Branching on symmetry in a 2-RDM bound: 7 electrons in 6 orbitals of the radical [F][GaH] with its Ga–H bond stretched to 3.05 Å

The radical FGaH (SMILES [F][GaH]), with its Ga–H bond stretched from 1.85 to 3.05 Å. It lies in the xy plane. We keep 7 electrons in 6 localized ROHF/def2-SVP orbitals of the doublet, and freeze the other 34. Filled in the mean field: 1 = pz(F), 2 = p(F), 3 = s(Ga). Half filled: 4 = s(H). Empty: 5 = pz(Ga), 6 = p(Ga).

H = Σ h_pq E_pq + ½ Σ (pq|rs)(E_pq E_rs − δ_qr E_ps), where E_pq = a_p†a_q + b_p†b_q, and a and b annihilate up and down electrons. Our bounds are for this finite model, defined by these rounded integrals, with h_pq = h_qp, (pq|rs) = (qp|rs) = (rs|pq) and all others zero. All energies are in millihartree.
h11 = −3470, h22 = −3470, h33 = −1900, h44 = −1410, h55 = −1685, h66 = −1699, h15 = 282, h23 = −5, h24 = 28, h26 = 279, h34 = 16, h36 = −54, h46 = −59
(11|11) = 839, (11|22) = 758, (11|33) = 225, (11|44) = 134, (11|55) = 267, (11|66) = 260, (22|22) = 839, (22|33) = 225, (22|44) = 136, (22|55) = 259, (22|66) = 268, (33|33) = 377, (33|44) = 185, (33|55) = 319, (33|66) = 320, (44|44) = 616, (44|55) = 164, (44|66) = 195, (55|55) = 316, (55|66) = 282, (66|66) = 318
(12|12) = 41, (13|13) = 2, (15|15) = 27, (16|16) = 2, (23|23) = 2, (25|25) = 2, (26|26) = 27, (34|34) = 7, (35|35) = 66, (36|36) = 66, (45|45) = 1, (46|46) = 13, (56|56) = 18
(11|15) = −114, (11|24) = −10, (11|26) = −99, (11|34) = −9, (11|36) = 3, (11|46) = 11, (22|15) = −99, (22|24) = −12, (22|26) = −114, (22|34) = −9, (22|36) = 3, (22|46) = 11, (33|15) = 14, (33|24) = 1, (33|26) = 14, (33|34) = −19, (33|36) = 4, (33|46) = 14, (44|15) = 4, (44|23) = 5, (44|24) = 3, (44|26) = 6, (44|34) = 41, (44|36) = 34, (44|46) = −63, (55|15) = 8, (55|26) = 4, (55|34) = −16, (55|36) = 4, (55|46) = 12, (66|15) = 3, (66|26) = 8, (66|34) = −11, (66|36) = 4, (66|46) = 12
(12|14) = −1, (12|16) = −7, (12|25) = −7, (12|56) = 4, (13|35) = 9, (13|45) = −1, (14|35) = −1, (15|24) = 2, (15|26) = 22, (15|34) = −1, (16|25) = 2, (16|56) = 2, (23|34) = 1, (23|36) = 9, (23|46) = −1, (24|26) = 2, (25|56) = 2, (26|34) = −1, (34|36) = 10, (34|46) = −6, (35|45) = −8, (35|56) = 2, (36|46) = −6, (45|56) = 1

We want a narrow window on the energy E of the lowest doublet. Does symmetry help more than further positivity conditions? The variational 2-RDM (two-electron reduced density matrix) lower bound, or bootstrap, is a semidefinite program. Its unknowns are the one- and two-body moments (expectation values), and it minimizes ⟨H⟩ under conditions that the true state meets. The moments that it finds, the minimizer, need not be those of any state. They can be taken real, and averaged over spin rotations and the changes of orbitals' signs that leave H unchanged. For an open shell, averaging over rotations makes the program smaller but the bound weaker. We start with the sum rules ⟨N⟩ = 7, ⟨E_pq N⟩ = 7⟨E_pq⟩ and ⟨S²⟩ = ¾, and with ⟨O†O⟩ ≥ 0 for every O that removes two electrons (the P condition), adds two (Q) or moves one (G). Our plan from the start is to branch on a symmetry. In the first step we compare that with some cheap conditions, and then we set a target for the gap. At each later step we try further conditions, going on to larger ones, up to a limit, if none gains much. We shortlist them by their results, and from that list keep the cheapest that meets the target, or else the cheapest that gains at least nine tenths as much as the best.

For orbital 1, say, n1 = E11, m1 = 2 − n1, q1 = n1 − 1, S1 is its spin, and z1, s1 and d1 project on zero, single and double occupation. A configuration lists the number of electrons in each orbital. The upper bound comes from a trial state, here the lowest doublet eigenvector, at −11407.215. Its main configurations, with their weights rounded down, are 222100 97.3%, 220120 1.1%, 220102 1.0%, 112111 0.11%, 221101 0.08%, 220201 0.04%. Numbers are computed in floating point unless they are called proved. Proved bounds are rounded outwards. Unproved energies and gains can be off by 1 in their last digit, as we round them so that they add up. Working uses the printed numbers, an expectation value given without working uses the unrounded moments, and a 0 may be a small number rounded.

Step 1. P, Q and G give −11408.061, which leaves a gap of 0.846. We show a few of the moments, rounded, in units of 10⁻⁴. We mostly pick ones that differ a lot from the trial state's, or that a test below depends on.
moment | meaning | trial state | minimizer
d6 | p(Ga) doubly occupied | 112 | 125
n5n6 | electrons in pz(Ga) times electrons in p(Ga) | 14 | 67
S3·S4 | spin correlation of s(Ga) and s(H) | −3 | 13
S4·S5 | spin correlation of s(H) and pz(Ga) | 0 | 33
S4·S6 | spin correlation of s(H) and p(Ga) | −5 | −68
E63 | an electron from s(Ga) to p(Ga) | 54 | 49
E64 | an electron from s(H) to p(Ga) | 24 | 107
Against the trial state, the minimizer changes the terms of H that move no electrons by +1.82. Among the others, it saves most on moving an electron from s(Ga) to p(Ga) (−0.62), then an electron from s(H) to p(Ga) (−0.55), then two electrons from pz(F) and p(F) to pz(Ga) and p(Ga) (−0.44).

To find the numbered tests, we scan thousands of simple inequalities at the minimizer, and pick a few that it breaks, favouring short ones with a large estimated gain.

(1) An odd number of electrons in s(H) leaves a net spin. With Y = q4 and T = S4 + 2 S6, Y + 2Tz is odd, so its square is at least 1, and averaging over rotations gives 3Y² + 4T² ≥ 3.
⟨Y²⟩ = ⟨1 − s4⟩ = 10000 − 9979 = 21
⟨T²⟩ = ⟨¾ s4 + 3 s6 + 4 S4·S6⟩ = ¾(9979) + 3(23) + 4(−68) ≈ 7281
⟨3Y² + 4T² − 3⟩ = 3(21) + 4(7281) − 30000 = −813, which is impossible. The trial state gives 258.

Erdahl's T2 condition is ⟨O†O + OO†⟩ ≥ 0 for any sum O of products of a creator followed by two annihilators. The three-body terms cancel. T2′ extends T2 by letting each of its two squares add its own single annihilators, on any of the same orbitals, to O. Braces limit O to some orbitals. Three sets in braces give the orbitals for each of O's three factors. Doublet or quartet limits O to that spin. We can ask that a few orbitals have a positive reduced density matrix, with only the electron numbers and spins that the other orbitals can complete. Its higher moments are new unknowns, shared with any other condition on those orbitals.
A condition's cost is its number of Lagrange multipliers: one for an equation or inequality, and r(r + 1)/2 for each spin block with r rows, which makes 2034 for P, Q and G. Its least eigenvalue is that of its matrix at the current minimizer, in the moments' units, with a row for each distinct product of operators. Its gain is the rise in the bound when we add it and solve again. A density matrix has a row for each allowed state. Higher moments are chosen to make the least eigenvalue as large as possible, even where kept conditions share them.
To search for good orbitals for a type of condition, we estimate the gains of many choices, solve with up to three of the most promising, and list the best. Other candidates may just take the orbitals of a numbered test. In all we solve with 11 conditions, and list 5.
condition | cost | least eigenvalue | gain
density matrix of {4,6} | 15 | −8.5 | 0.026
T2 on {3,5}†{6}{3,5,6} | 65 | −9.2 | 0.070
T2′ on {3,6}†{4}{3,6} | 115 | −59 | 0.236
quartet T2 on {2,3,4,6} | 300 | −46 | 0.233
doublet T2 on {1,3,5}†{2,6}{3,5} | 300 | −14 | 0.201

Now consider symmetry. Every term of H changes the number of electrons in {1,5} by an even amount, so an eigenstate can be taken to have a definite parity there, which is that of the number of singly occupied orbitals.
{1,5} is even in the trial state, which requires −s1 + s5 = 0. The minimizer has ⟨−s1 + s5⟩ = −31 + 5 = −26, which shows that it mixes in the other parity.

We can add the density matrix of such a set with both parities, or branch: solve once with only its even states and once with only its odd ones, and take the lower of the two bounds.
orbitals | both parities | even | odd | gain
{1,5} | −11408.051 | −11407.916 | −11208.580 | 0.145
As planned, we branch on {1,5}, which gains less than the best of the conditions above, even though we put a low cap on their cost. The density matrix with both parities already gives 0.010 of that gain. Adding all of T1 instead, as defined below, would gain 0.661 at a cost of 2695. The odd branch is already above the trial state, so only the even one needs more work, and its gap is 0.701. We set a target of 0.15. From now on, a density matrix keeps only the states that can occur in that branch.

Step 2.
moment | meaning | trial state | minimizer
d5 | pz(Ga) doubly occupied | 120 | 124
d6 | p(Ga) doubly occupied | 112 | 123
S4·S5 | spin correlation of s(H) and pz(Ga) | 0 | 58
S4·S6 | spin correlation of s(H) and p(Ga) | −5 | −56
E63 | an electron from s(Ga) to p(Ga) | 54 | 50

T1 is like T2, but for products of three annihilators. The negative eigenvalues of the whole T1 matrix, over spin orbitals, add up to −278 in those units, with most weight on products of the orbitals 356 (12%), 336 (11%), 345 (9%) and 236 (8%). Those of T2 add up to −1488, led by 6†46 (10%), 5†45 (9%), 3†34 (6%) and 6†45 (5%).

(2) The spin of s(H) can couple to pz(Ga) only while that holds one electron, and S4·S5 is −¾ in a singlet and ¼ in a triplet. So S4·S5 ≤ ¼ s5.
⟨¼ s5 − S4·S5⟩ = ¼(19) − 58 ≈ −53, which is impossible. The trial state gives 3.5.

(3) Let T = S3 + S4 + S6, the spin of s(Ga), s(H) and p(Ga), and X = s4 − s3 − s6. If just 4 is singly occupied, X = 1 and a spin is left over, so T² ≥ ¾. Otherwise X ≤ 0. So T² ≥ ¾X.
⟨T² − ¾X⟩ = ⟨(3/2) s3 + (3/2) s6 + 2 S3·S4 + 2 S3·S6 + 2 S4·S6⟩ = (3/2)(12) + (3/2)(20) + 2(−14) + 2(7) + 2(−56) = −78, which is impossible. The trial state gives 50. Mixing in 78/128 ≈ 61% of the trial state would repair it, so alone it can close at most that much of the gap.

We solve with 20 conditions, and list 10.
condition | cost | least eigenvalue | gain
(3) alone | 1 | – | 0.013
(2) alone | 1 | – | 0.023
density matrix of {4,5} | 15 | −26 | 0.023
T1 on {2,3,6} | 37 | −4.9 | 0.028
(3) for every choice of orbitals | 60 | – | 0.016
density matrix of {3,4,6} | 104 | −2.1 | 0.286
T2′ on {3,6}†{4}{3,6} | 115 | −32 | 0.164
doublet T2 on {3,5}†{4,6}{3,5,6} | 253 | −68 | 0.116
quartet T2 on {2,3,4,6} | 300 | −37 | 0.233
T2 on {3,4,5}†{3,5}{4,6} | 378 | −68 | 0.151
We keep the density matrix of {3,4,6}, and the gap falls to 0.415.

Step 3. The unit is now 10⁻⁵.
moment | meaning | trial state | minimizer
d5 | pz(Ga) doubly occupied | 1198 | 1255
m2m3 | holes in p(F) times holes in s(Ga) | 8 | 291
S3·S5 | spin correlation of s(Ga) and pz(Ga) | 0 | 37
S4·S5 | spin correlation of s(H) and pz(Ga) | 0 | 140
E63² | a pair from s(Ga) to p(Ga) | −20295 | −20830

The negative eigenvalues of T1 add up to −1526, led by 335 (14%), 356 (14%), 135 (12%) and 336 (12%). Those of T2 add up to −7126, led by 3†26 (8%), 3†25 (5%), 6†35 (5%) and 5†45 (4%).

(4) W = 5 S1·S5 − 3 S3·S5 vanishes unless pz(Ga) has an unpaired electron. If only orbital 1 has one too, W ≥ −15/4, and if only 3 has, W ≥ −¾. If both have, W is ½ in the quartet and −4 or 3 in the doublets. So W ≥ −4 s5.
⟨4 s5 + 5 S1·S5 − 3 S3·S5⟩ = 4(173) + 5(−127) − 3(37) = −54, which is impossible. The trial state gives 39.

A triangle inequality says that the probabilities of an occupation pattern on three spin orbitals and of its opposite have a nonnegative sum.
We solve with 18 conditions, and list 9.
condition | cost | least eigenvalue | gain
density matrix of {1,3,5} | 36 | −2.5 | 0.006
T1 on {2,4,6} | 37 | −19 | 0.001
quartet T2 on {2,4,6} | 45 | −37 | 0.007
T2 on {3,4,6}†{2}{3,6} | 99 | −54 | 0.032
density matrix of {3,4,5} | 101 | −16 | 0.032
(4) for every choice of orbitals | 120 | – | 0.004
quartet T2 on {2,3,4,6} | 300 | −74 | 0.143
doublet T2 on {3,4,5,6}†{5}{3,4,5,6} | 406 | −142 | 0.018
all triangle inequalities | 440 | −7.1 | 0.000
We keep quartet T2 on {2,3,4,6}, and the gap falls to 0.272.

Step 4. The unit is now 10⁻⁴.
moment | meaning | trial state | minimizer
z1 | pz(F) empty | 4 | 6
S1·S4 | spin correlation of pz(F) and s(H) | 0 | −13
S4·S5 | spin correlation of s(H) and pz(Ga) | 0 | 7
E53² | a pair from s(Ga) to pz(Ga) | −2093 | −2120
E63² | a pair from s(Ga) to p(Ga) | −2030 | −2058
Against the trial state, the minimizer changes the terms of H that move no electrons by +0.709. Among the others, it saves most on moving a pair from s(Ga) to p(Ga) (−0.187), then a pair from s(Ga) to pz(Ga) (−0.176), then a pair from pz(F) to pz(Ga) (−0.128).

The negative eigenvalues of T1 add up to −90, led by 335 (15%), 336 (15%), 356 (10%) and 135 (8%). Those of T2 add up to −438, led by 3†16 (6%), 5†45 (6%), 3†15 (5%) and 5†35 (5%).

(5) The spin of pz(F) can't pair fully with s(H) and pz(Ga) at once. They have spin j ≤ 1, and its product with a spin ½ is at least −(j + 1)/2. So S1·(S4 + S5) ≥ −s1.
⟨s1 + S1·S4 + S1·S5⟩ = 16 + (−13) + (−11) = −8, which is impossible. The trial state gives 3.6. So alone it can close at most 8/11.6 ≈ 69% of the gap.

We solve with 25 conditions, and list 12. From a long list like this one we also drop some at random, but never the best of all.
condition | cost | least eigenvalue | gain
(5) alone | 1 | – | 0.001
density matrix of {1,4,5} | 36 | −1.0 | 0.005
quartet T2 on {1,4,5} | 45 | −4.4 | 0.004
T2 on {3,5}†{1}{3,4,5} | 99 | −2.1 | 0.032
density matrix of {3,4,5} | 101 | −1.4 | 0.017
doublet T2 on {3,5}†{3,4}{4,5} | 105 | −14 | 0.006
doublet T2 on {3,4,6}†{2}{3,4,6} | 171 | −3.3 | 0.029
T1 on {1,3,4,5} | 220 | −3.8 | 0.031
all triangle inequalities | 440 | −0.66 | 0.000
density matrix of {3,4,5,6} | 694 | −0.56 | 0.193
T2 on {1,3,5}†{2,6}{1,3,5} | 837 | −3.1 | 0.057
T1 on {1,3,4,5,6} | 875 | −4.3 | 0.066
We keep the density matrix of {3,4,5,6}, and the gap falls to 0.079.

That meets the target. Without branching, the same additions and the density matrix of {1,5} with both parities would leave 0.082. For comparison, the even branch would leave 0.181 with all of T1 at a cost of 2695, or 0.010 with all of T2′ at a cost of 30201.

For the member of the multiplet with Sz = S, which S₊ annihilates, instead of the average over rotations, P, Q and G alone would cost 5772 and leave an energy gap of 0.315.

For the conditions that we kept, the Lagrange multipliers write H as a constant plus terms with nonnegative expectation values (a sum-of-squares certificate, too long to print). Rounding them and the trial state, checking in exact arithmetic and rounding the result outwards proves that the odd branch is at least −11208.580, and that −11407.294 ≤ E ≤ −11407.214.
Evaluating the certificate in the trial state shows where the remaining gap is, rounded so as to add up: 0.006 in P, 0.010 in Q, 0.039 in G, 0.002 in the density matrix of {3,4,6}, 0.005 in quartet T2 on {2,3,4,6} and 0.017 in the density matrix of {3,4,5,6}. The other condition has under 0.001.